Weighted clusters for the spin-1/2 ring-exchange model on the line graph of the prismatic pentagonal lattice, J = (1, 0.2, 0.5, 0.5, 1), K = 0.2

Spins 1/2 sit on the infinite line graph of the prismatic pentagonal lattice (a site on each of its bonds, with two sites joined if those bonds meet). Its 2D cell has five sites (A, B1, B2, C1, C2), and C1(−1,1) is C1 shifted by (−1,1) cells. Each cell's twelve bonds form five symmetry classes:
class 1, J₁ = 1: B1–C1(−1,1), B1–C2(0,1), B2–C1, B2–C2 (making chains)
class 2, J₂ = 0.2: C1–C2, C1–C2(1,0) (making chains)
class 3, J₃ = 0.5: A–B1, A–B1(−1,0), A–B2, A–B2(−1,0) (making one-dimensional strands)
class 4, J₄ = 0.5: B1–B2 (making dimers)
class 5, J₅ = 1: A–A(1,0) (making chains)
H = Σ J Sᵢ·Sⱼ + K Σ R counts each bond once, with K = 0.2 and ħ = 1. Each cell has a term R on the rings A–A(1,0)–B1–B2 and A–A(1,0)–B2–B1. It is the cyclic permutation of the four spins plus its inverse. Bound the ground-state energy per site, e.

Bounds are rounded outwards (lower ones down, upper ones up), and a tiny safety margin can shift even round values. Unless stated otherwise, gaps and percentages come from the printed numbers.

Let c₁, c₂, c₃, c₄, c₅ be the means of ⟨S·S⟩ over each class and r that of ⟨R⟩ over the rings. Then e = 0.8 c₁ + 0.08 c₂ + 0.4 c₃ + 0.1 c₄ + 0.2 c₅ + 0.08 r. One bond has S·S = −3/4, 1/4 at total spin 0, 1, with levels −0.75, 0.25 in classes 1 and 5; −0.15, 0.05 in class 2; −0.375, 0.125 in classes 3 and 4. R lies between −2 and 2. Term by term, e ≥ −0.75 − (2/5) × 0.15 − 0.375 − (2/5) × 0.4 = −1.3450.

Any state bounds e from above. These repeat a unit along the given cell vectors, perhaps with commuting or disjoint gates on top, so that interval arithmetic can evaluate them on the infinite lattice.
optimized unit | repeated by | e ≤
20 unentangled spins | (2,0) (1,−2) | −0.2596
one 15-site cluster | (3,0) (1,−1) | −0.4303
one 14-site and one 6-site cluster joined by four 4-site gates | (3,1) (1,−1) | −0.4492

For Anderson's cluster bound, spread one cell's total couplings, 4 for c₁, 0.4 for c₂, 2 for c₃, 0.5 for c₄, 1 for c₅ and 0.4 for r, over the matching terms in a cluster, to make an operator W. Averaged over its symmetry copies, ⟨W⟩ = 5e in the ground state, so e ≥ λ/5 for its lowest eigenvalue λ. The weights can be tuned, and other terms added with weights that cancel over equivalent places, since neither changes that average. These are five of 38 clusters tried with tuned weights, each the best trade-off of bound and simplicity in its size range, except IV, picked as a weaker contrast:
I, B1 with its five neighbours and two further sites: B1, B2, A, A(1,0), C2(0,1), C1(−1,1), A(−1,0), A(2,0)
II, a class-1 bond with its six neighbours and two further sites: B1, C1(−1,1), A, A(1,0), B2, C2(0,1), C2(−1,1), B2(−1,1), B1(−1,0), A(−1,0)
III, a class-1 bond with its six neighbours and five further sites: B1, C1(−1,1), A, A(1,0), B2, C2(0,1), C2(−1,1), B2(−1,1), B1(−1,0), B2(−1,0), A(−1,0), C1(−2,1), B2(0,1)
IV, A with its six neighbours and six further sites: A, A(1,0), A(−1,0), B1, B2, B1(−1,0), B2(−1,0), C2, C1(−1,0), C1(−1,1), C2(−1,1), B1(0,−1), B2(−1,1)
V, a class-1 bond with its six neighbours and six further sites: B1, C1(−1,1), A, A(1,0), B2, C2(0,1), C2(−1,1), B2(−1,1), B1(−1,0), B2(−1,0), A(−1,0), C1(0,1), B2(0,1), C1(−2,1)

The table has certified lower bounds on e, with the number of free weights in brackets. The gap is from a row's best bound to the best trial state's energy, relative to 0.4692, that state's depth below the infinite-temperature energy 0.02.
cluster | sites | bonds by class | equal weights | tuned weights | added pair terms | added four-site terms | gap | seconds
I | 8 | 2+1+4+1+3 | −0.5818 | −0.5304 (2) | −0.5294 (3) | −0.5281 (11) | 17% | 0.2
II | 10 | 5+2+6+1+2 | −0.5638 | −0.5110 (11) | −0.5071 (23) | not run | 12% | 0.3
III | 13 | 7+3+8+2+2 | −0.5391 | −0.4996 (18) | −0.4958 (51) | not run | 9.9% | 9
IV | 13 | 8+2+8+2+2 | −0.5402 | −0.5193 (2) | none free | not run | 15% | 0.4
V | 14 | 8+4+8+2+2 | −0.5300 | −0.4977 (20) | −0.4943 (61) | not run | 9.6% | 14
On V, tuned weights close 40% of the gap from −0.5300 and added pair terms 4.2%. The 10 sites of II beat the 13 of IV by 0.0122.

Number the sites of II from 1 to 10. Each row's terms share its weight evenly.
for | terms | equal weight | mean in a ground state of that W | tuned weight
c₁ | 1–2 | 0.8 | −0.234 | 1.84
c₁ | 1–6 | 0.8 | −0.650 | 1.31
c₁ | 2–8 | 0.8 | −0.641 | 0.56
c₁ | 7–8 | 0.8 | −0.236 | 0.2
c₁ | 7–9 | 0.8 | −0.686 | 0.09
c₂ | 2–6 | 0.2 | 0.169 | 1.05
c₂ | 2–7 | 0.2 | 0.155 | −0.65
c₃ | 1–3 | 1/3 | −0.114 | 0.76
c₃ | 1–4 | 1/3 | 0.027 | 0.66
c₃ | 3–5 | 1/3 | 0.076 | 0.17
c₃ | 3–9 | 1/3 | −0.021 | 0.29
c₃ | 4–5 | 1/3 | −0.700 | 0.01
c₃ | 9–10 | 1/3 | 0.002 | 0.11
c₄ | 1–5 | 0.5 | −0.013 | 0.5
c₅ | 3–4 | 0.5 | −0.102 | 0.54
c₅ | 3–10 | 0.5 | −0.691 | 0.46
r | 3–4–1–5, 3–4–5–1 | 0.4 | −0.698 | 0.4
Equal weights let c₁ be −0.686 on 7–9 but −0.234 on the equivalent 1–2. Tuning gives these two terms the weights 0.090 and 1.8, and both means become −0.452 in a mixture of the tuned W's lowest states. For total Sᶻ = 0, 1, 2, 3, 4, W's lowest levels are −2.5550, −2.5550, −2.5235, −2.1246, −1.2797, and no other sector goes below the least of them. With these rounded weights, interval Cholesky factorization proves W ≥ −2.5551, so e ≥ −0.5111. The table's −0.5110 comes from a separate certificate, with the weights tuned to seven decimals.

That optimum still tells apart operators that the lattice makes equivalent. Added terms equalize the sets (a), (b) and (c) in turn, each the best of up to four tried, using six of the twelve further free weights.
set | added terms | mean just before its turn | weight
(a) | S·S on 1–10 | −0.001 | 0.213
(a) | S·S on 4–9 | −0.094 | −0.11
(a) | S·S on 5–10 | −0.078 | −0.103
(b) | S·S on 1–7 | −0.174 | 0.227
(b) | S·S on 2–9 | −0.229 | −0.181
(b) | S·S on 6–8 | −0.213 | −0.046
(c) | S·S on 2–4 | 0.034 | −0.039
(c) | S·S on 3–6 | 0.066 | 0.074
(c) | S·S on 7–10 | 0.035 | −0.035
The 17 earlier weights are now 1.687, 1.394, 0.347, 0.314, 0.258, 1.021, −0.621, 0.902, 0.598, 0.091, 0.253, 0.033, 0.123, 0.5, 0.497, 0.503, 0.4. With this rounding, W ≥ −2.5363, so e ≥ −0.5073, a gain of 0.0038. With unrounded weights, the three steps bring 57%, 36% and 7% of the gain. The table's −0.5071 comes from a separate certificate, with all 23 free weights tuned to seven decimals.

The best lower bound is the table's entry for V with added pair terms, whose certificate isn't printed. So −0.4943 ≤ e ≤ −0.4492, which is 0.1896 to 0.2347 below the unentangled state's −0.2596. Diagonalizing 20 sites with periods (3,−1) (1,1) gives an uncertified −0.4714.
uncertified mean | optimum of cluster V | best trial state | difference × coefficient in e
c₁ | −0.4411 | −0.4293 | 0.0094
c₂ | 0.1837 | 0.1721 | −0.0009
c₃ | −0.0660 | −0.0536 | 0.0050
c₄ | 0.0369 | 0.0607 | 0.0024
c₅ | −0.4364 | −0.3699 | 0.0133
r | −0.5758 | −0.3787 | 0.0158
The last column adds up to 0.0450, which differs from cluster V's gap of 0.0451 owing to rounding.

Retuning cluster III, without added terms, at other values of K gives these bounds, beside some of its uncertified means:
K | e ≥ | r
−0.4 | −0.5062 | 0.58
−0.2 | −0.4764 | 0.22
0 | −0.4709 | −0.10
0.4 | −0.5547 | −0.74
0.6 | −0.6153 | −0.77
1 | −0.7423 | −0.81
Used as a trial state at another K, the original ground state has energy e + (0.4 r)(K − 0.2), which can't be below that row's bound. Since e ≤ −0.4492, K = 1 gives r ≥ (−0.7423 + 0.4492)/0.32 ≥ −0.916 and K = −0.2 gives r ≤ (−0.4764 + 0.4492)/(−0.16) ≤ 0.170.